Choosing moments to bound the energy of a star with 5 arms in the attractive Hubbard model

The six sites have one orbital each, and the five bonds are 1–2, 1–3, 1–4, 1–5 and 1–6. The Hamiltonian is H = −t Σ hᵢⱼ + U Σ nᵢ↑nᵢ↓, where hᵢⱼ = Σσ (c†ᵢσ cⱼσ + h.c.) hops along a bond. Here t = 1 and U = −2, so energies are in units of t.

E₀ is the lowest energy of this finite lattice model with four electrons. Which of 10 families of constraints raise a lower bound on it most cheaply?

Bounds are rounded outwards (lower ones down, upper ones up). Unless stated otherwise, gaps and percentages come from the printed numbers.

The one-electron levels are ±2.236 and 0 (four times), so four free electrons leave an open shell, with two in the four orbitals at 0, at a total of −4.47. With the interaction, the best determinant found gives E₀ ≤ −6.953517, and a numerical eigenvector of spin 0 over 225 determinants gives E₀ ≤ −7.236067. Their difference, 0.282550, serves as the correlation energy.

A ground state makes the matrix ⟨A†B⟩ positive semidefinite for A, B in any list of operators, and has ⟨A†(Σnᵢ − 4)⟩ = 0, so the least ⟨H⟩ under these conditions is a lower bound. The first list has 1, cᵢσ, nᵢ, nᵢ↑nᵢ↓, cᵢ↑cᵢ↓, the spins Sᵢ and their adjoints. Averaging over spin rotations and the 120 permutations of the sites that preserve H leaves 17 unknown moments, and the bound is −8.472139, which up to rounding is the free value plus U for two pairs. No state has the optimal moments found. They make site 1 empty, single and double with probabilities p₀ = 0.500, p₁ = 0.000 and p₂ = 0.500, for which Cauchy–Schwarz limits √(⟨h₁₂⟩² + ⟨h₁₃⟩² + ⟨h₁₄⟩² + ⟨h₁₅⟩² + ⟨h₁₆⟩²) to √(8p₁)(√p₀ + √p₂) = 0.00, yet they have √(0.894² + 0.894² + 0.894² + 0.894² + 0.894²) = 2.00.

At site 1 the equations of motion are
  [c₁↑, H] = −c₂↑ − c₃↑ − c₄↑ − c₅↑ − c₆↑ − 2n₁↓c₁↑,
  [n₁↓c₁↑, H] = −2n₁↓c₁↑ − (n₁↓c₂↑ − S⁻₁c₂↓ + c†₂↓c₁↑c₁↓) − (n₁↓c₃↑ − S⁻₁c₃↓ + c†₃↓c₁↑c₁↓) − (n₁↓c₄↑ − S⁻₁c₄↓ + c†₄↓c₁↑c₁↓) − (n₁↓c₅↑ − S⁻₁c₅↓ + c†₅↓c₁↑c₁↓) − (n₁↓c₆↑ − S⁻₁c₆↓ + c†₆↓c₁↑c₁↓).
They suggest some of these 10 candidates, each taken together with adjoints, spin-rotated images and i ↔ j:
- Hubbard operators: nᵢ↓cᵢ↑ on the 6 sites
- bond hops: c†ᵢσ cⱼσ′ on the 5 bonds
- spin-dressed electrons: Sᶻᵢcⱼ↑ + S⁻ᵢcⱼ↓ on the 5 bonds
- charge-dressed electrons: nᵢcⱼ↑ on the 5 bonds
- pair-dressed holes: c†ⱼ↓cᵢ↑cᵢ↓ on the 5 bonds
- spin-dressed Hubbard operators: Sᶻᵢ(nⱼ↓ − ½)cⱼ↑ + S⁻ᵢ(nⱼ↑ − ½)cⱼ↓ on the 5 bonds
- distant pair dressings: c†ₖ↓cᵢ↑cᵢ↓ on the 10 pairs i, k two bonds apart
- three-site operators: the spin-½ parts of c†cc, one factor per site, on the 10 connected triples
- two-site density matrices: ρ ⪰ 0 on the 5 bonds
- stationarity conditions: ⟨[H, A†B]⟩ = 0, true of any eigenstate, for A and B of the form cᵢ↑ or nᵢ↓cᵢ↑

Each round tries every candidate left. The table gives the share of the remaining gap that it closes, and in brackets the moments that it adds. Of those that close at least 2% and a third of the round's largest share, the best per added moment is kept. A row ends when its family is kept. We stop after five rounds. Figures for sets whose bounds aren't printed use unrounded values.

candidate | round 1 | round 2 | round 3 | round 4 | round 5
Hubbard operators | 75% (5) | 74% (2)
bond hops | 72% (8) | 59% (6) | 11% (6) | 61% (4)
spin-dressed electrons | 33% (8) | 4% (5) | 30% (7) | 54% (7) | 16% (5)
charge-dressed electrons | 38% (8) | 71% (5) | 51% (7) | 74% (7) | 33% (6)
pair-dressed holes | 0% (7) | 53% (5) | 79% (7)
spin-dressed Hubbard operators | 12% (10) | 56% (7) | 34% (7) | 41% (9) | 3% (8)
distant pair dressings | 0% (7) | 0% (7) | 0% (8) | 27% (12) | 78% (10)
three-site operators | 0% (24) | 16% (24) | 0% (29) | 89% (30) | 94% (26)
two-site density matrices | 53% (3)
stationarity conditions | 0% (5) | 1% (4) | 0.4% (3) | 11% (3) | 0.2% (1)

round | added | moments | largest block | seconds for the kept set | E₀ ≥ | gap/correlation energy
1 | two-site density matrices | 20 | 6 | 0.05 | −7.820365 | 207%
2 | Hubbard operators | 22 | 6 | 0.05 | −7.386526 | 53%
3 | pair-dressed holes | 29 | 10 | 0.07 | −7.266981 | 11%
4 | bond hops | 33 | 10 | 0.05 | −7.248212 | 4.3%
5 | distant pair dressings | 43 | 15 | 0.08 | −7.238794 | 0.97%

The pair-dressed holes work together with the two-site density matrices: they raise the bound by under 0.001 in round 1, but by 0.308 in round 2. Once the bond hops are in, the gain from charge-dressed electrons falls from 0.023 to 0.004. Leaving one family out of the final set multiplies its gap by 4.2 (two-site density matrices), 9.5 (Hubbard operators), 49 (pair-dressed holes), 8.3 (bond hops) and 4.5 (distant pair dressings).

Here are some uncertified moments of the optima found, beside the symmetry-averaged trial state's.

moment | round 1 | round 2 | round 5 | trial state
⟨n₁⟩ | 1.042 | 1.106 | 1.096 | 1.097
⟨n₂⟩ | 0.592 | 0.579 | 0.581 | 0.581
⟨n₁↑n₁↓⟩ | 0.443 | 0.359 | 0.346 | 0.343
⟨n₂↑n₂↓⟩ | 0.247 | 0.234 | 0.226 | 0.225
⟨h₁₂⟩ | 0.894 | 0.866 | 0.858 | 0.859

The mean occupations per one-electron orbital, each rounded on its own, are:

level | round 1 | round 2 | round 5 | trial state
−2.236 | 1.999 | 1.962 | 1.955 | 1.956
0.000 | 0.500 | 0.503 | 0.502 | 0.502
2.236 | 0.001 | 0.026 | 0.036 | 0.035

With the multipliers checked in interval arithmetic, the families kept give −7.238794 ≤ E₀ ≤ −7.236067. For other values of U, here is the bracket with the first list and Hubbard operators, and the share of it that one more family closes.

U | −8 | 1 | 2 | 4 | 8 | 16
E₀ ≤ | −17.403 | −4.051 | −3.751 | −3.372 | −3.016 | −2.763
E₀ ≥ | −17.884 | −4.195 | −3.966 | −3.633 | −3.348 | −3.226
bond hops | 58% | 22% | 24% | 24% | 24% | 15%
spin-dressed electrons | 11% | 71% | 75% | 82% | 93% | 95%
charge-dressed electrons | 92% | 21% | 24% | 33% | 57% | 74%
pair-dressed holes | 72% | 18% | 20% | 26% | 36% | 19%
spin-dressed Hubbard operators | 14% | 5% | 9% | 25% | 67% | 87%
distant pair dressings | 5% | 0.3% | 0.3% | 0.2% | 0.3% | 0.1%
three-site operators | 8% | 7% | 9% | 14% | 18% | 18%
two-site density matrices | 54% | 40% | 40% | 34% | 23% | 32%
stationarity conditions | 0.4% | 3% | 6% | 14% | 37% | 45%